Testing twelve moments of four fermion modes

The c are fermion operators, and n = c†c. Does any state have these means?
  (a) ⟨n₁⟩ = 0.7, ⟨n₂⟩ = 0.8, ⟨n₃⟩ = 0.6, ⟨n₄⟩ = 0.4, ⟨n₁n₂⟩ = 0.4, ⟨n₁n₃⟩ = 0.5, ⟨n₂n₃⟩ = 0.2, ⟨c†₁c₂⟩ = −0.2, ⟨n₁c†₂c₃⟩ = −0.3, ⟨n₃c†₁c₂⟩ = −0.3, ⟨n₄c†₁c₃⟩ = −0.5, ⟨n₄c†₂c₃⟩ = 0
  (b) ⟨n₁⟩ = 0.3, ⟨n₂⟩ = 1, ⟨n₃⟩ = 0.2, ⟨n₄⟩ = 0.3, ⟨n₁n₂⟩ = 0.2, ⟨n₁n₃⟩ = 0, ⟨n₂n₃⟩ = 0.2, ⟨c†₁c₂⟩ = −0.3, ⟨n₁c†₂c₃⟩ = −0.2, ⟨n₃c†₁c₂⟩ = 0.1, ⟨n₄c†₁c₃⟩ = 0, ⟨n₄c†₂c₃⟩ = 0
  (c) ⟨n₁⟩ = 0.34, ⟨n₂⟩ = 0.96, ⟨n₃⟩ = 0.56, ⟨n₄⟩ = 0.44, ⟨n₁n₂⟩ = 0.24, ⟨n₁n₃⟩ = 0.16, ⟨n₂n₃⟩ = 0.46, ⟨c†₁c₂⟩ = 0.46, ⟨n₁c†₂c₃⟩ = 0.08, ⟨n₃c†₁c₂⟩ = 0.14, ⟨n₄c†₁c₃⟩ = −0.06, ⟨n₄c†₂c₃⟩ = 0.32
  (d) ⟨n₁⟩ = 0.15, ⟨n₂⟩ = 0.1, ⟨n₃⟩ = 0.9, ⟨n₄⟩ = 0.85, ⟨n₁n₂⟩ = 0.05, ⟨n₁n₃⟩ = 0.05, ⟨n₂n₃⟩ = 0.05, ⟨c†₁c₂⟩ = 0.05, ⟨n₁c†₂c₃⟩ = −0.15, ⟨n₃c†₁c₂⟩ = 0.05, ⟨n₄c†₁c₃⟩ = 0.2, ⟨n₄c†₂c₃⟩ = 0.2

(a) For A = x₁·n₁c₃ + x₂·c†₂c₃c₁ + x₃·n₃c₂ + x₄·n₄c₁ with real x, every state has ⟨A†A + AA†⟩ = xᵀMx ≥ 0 (the T2 condition). Here Mᵢⱼ is the real part of ⟨Oᵢ†Oⱼ + OⱼOᵢ†⟩, for the operators O in A. The given means are real, so the adjoint of each operator has the same mean:
  M₁₁ = ⟨n₁⟩; M₁₂ = −⟨c†₁c₂⟩ + ⟨n₃c†₁c₂⟩; M₁₃ = −⟨n₁c†₂c₃⟩; M₁₄ = −⟨n₄c†₁c₃⟩
  M₂₂ = ⟨n₂⟩ − ⟨n₁n₂⟩ + ⟨n₁n₃⟩ − ⟨n₂n₃⟩; M₂₃ = 0; M₂₄ = ⟨n₄c†₂c₃⟩
  M₃₃ = ⟨n₃⟩; M₃₄ = 0
  M₄₄ = ⟨n₄⟩
With the given numbers, M = [[0.7, −0.1, 0.3, 0.5], [−0.1, 0.7, 0, 0], [0.3, 0, 0.6, 0], [0.5, 0, 0, 0.4]]. No principal 2 × 2 minor is negative. Completing squares,
  10xᵀMx = (3/2)(x₁ + 2x₃)² + (1/4)(5x₁ + 4x₄)² + (1/7)(−x₁ + 7x₂)² − (25/28)x₁².

The squared forms are independent, so a negative coefficient makes xᵀMx negative for some x, and no state has these means. For example, A = 2n₁c₃ − n₃c₂ − 2n₄c₁ demands 4⟨n₁⟩ + ⟨n₃⟩ + 4⟨n₄⟩ + 4⟨n₁c†₂c₃⟩ + 8⟨n₄c†₁c₃⟩ ≥ 0, but 4·0.7 + 0.6 + 4·0.4 + 4·(−0.3) + 8·(−0.5) = −0.2.

(b) With the given numbers, M = [[0.3, 0.4, 0.2, 0], [0.4, 0.6, 0, 0], [0.2, 0, 0.2, 0], [0, 0, 0, 0.3]]. Completing squares,
  10xᵀMx = 3x₄² + 2(x₁ + x₃)² + (x₁ + 4x₂)² − 10x₂².

No state has these means: A = n₁c₃ − n₃c₂ − c†₂c₃c₁ demands ⟨n₁⟩ + ⟨n₂⟩ + ⟨n₃⟩ + 2⟨c†₁c₂⟩ − ⟨n₁n₂⟩ + ⟨n₁n₃⟩ − ⟨n₂n₃⟩ + 2⟨n₁c†₂c₃⟩ − 2⟨n₃c†₁c₂⟩ ≥ 0, but 0.3 + 1 + 0.2 + 2·(−0.3) − 0.2 − 0.2 + 2·(−0.2) − 2·0.1 = −0.1.

(c) With the given numbers, M = [[0.34, −0.32, −0.08, 0.06], [−0.32, 0.42, 0, 0.32], [−0.08, 0, 0.56, 0], [0.06, 0.32, 0, 0.44]]. Completing squares,
  50xᵀMx = (4/7)(−x₁ + 7x₃)² + (1/21)(−16x₁ + 21x₂ + 16x₄)² + (1/1869)(89x₁ + 319x₄)² − (27809/623)x₄².

No state has these means: A = n₁c₃ − n₄c₁ + c†₂c₃c₁ demands ⟨n₁⟩ + ⟨n₂⟩ + ⟨n₄⟩ − 2⟨c†₁c₂⟩ − ⟨n₁n₂⟩ + ⟨n₁n₃⟩ − ⟨n₂n₃⟩ + 2⟨n₃c†₁c₂⟩ + 2⟨n₄c†₁c₃⟩ − 2⟨n₄c†₂c₃⟩ ≥ 0, but 0.34 + 0.96 + 0.44 − 2·0.46 − 0.24 + 0.16 − 0.46 + 2·0.14 + 2·(−0.06) − 2·0.32 = −0.2.

(d) With the given numbers, M = [[0.15, 0, 0.15, −0.2], [0, 0.05, 0, 0.2], [0.15, 0, 0.9, 0], [−0.2, 0.2, 0, 0.85]]. Completing squares,
  20xᵀMx = (x₂ + 4x₄)² + (−4x₁ + x₄)² + (1/2)(x₁ + 6x₃)² − (27/2)x₁².

No state has these means: A = n₁c₃ + n₄c₁ − 3c†₂c₃c₁ demands ⟨n₁⟩ + 9⟨n₂⟩ + ⟨n₄⟩ + 6⟨c†₁c₂⟩ − 9⟨n₁n₂⟩ + 9⟨n₁n₃⟩ − 9⟨n₂n₃⟩ − 6⟨n₃c†₁c₂⟩ − 2⟨n₄c†₁c₃⟩ − 6⟨n₄c†₂c₃⟩ ≥ 0, but 0.15 + 9·0.1 + 0.85 + 6·0.05 − 9·0.05 + 9·0.05 − 9·0.05 − 6·0.05 − 2·0.2 − 6·0.2 = −0.15.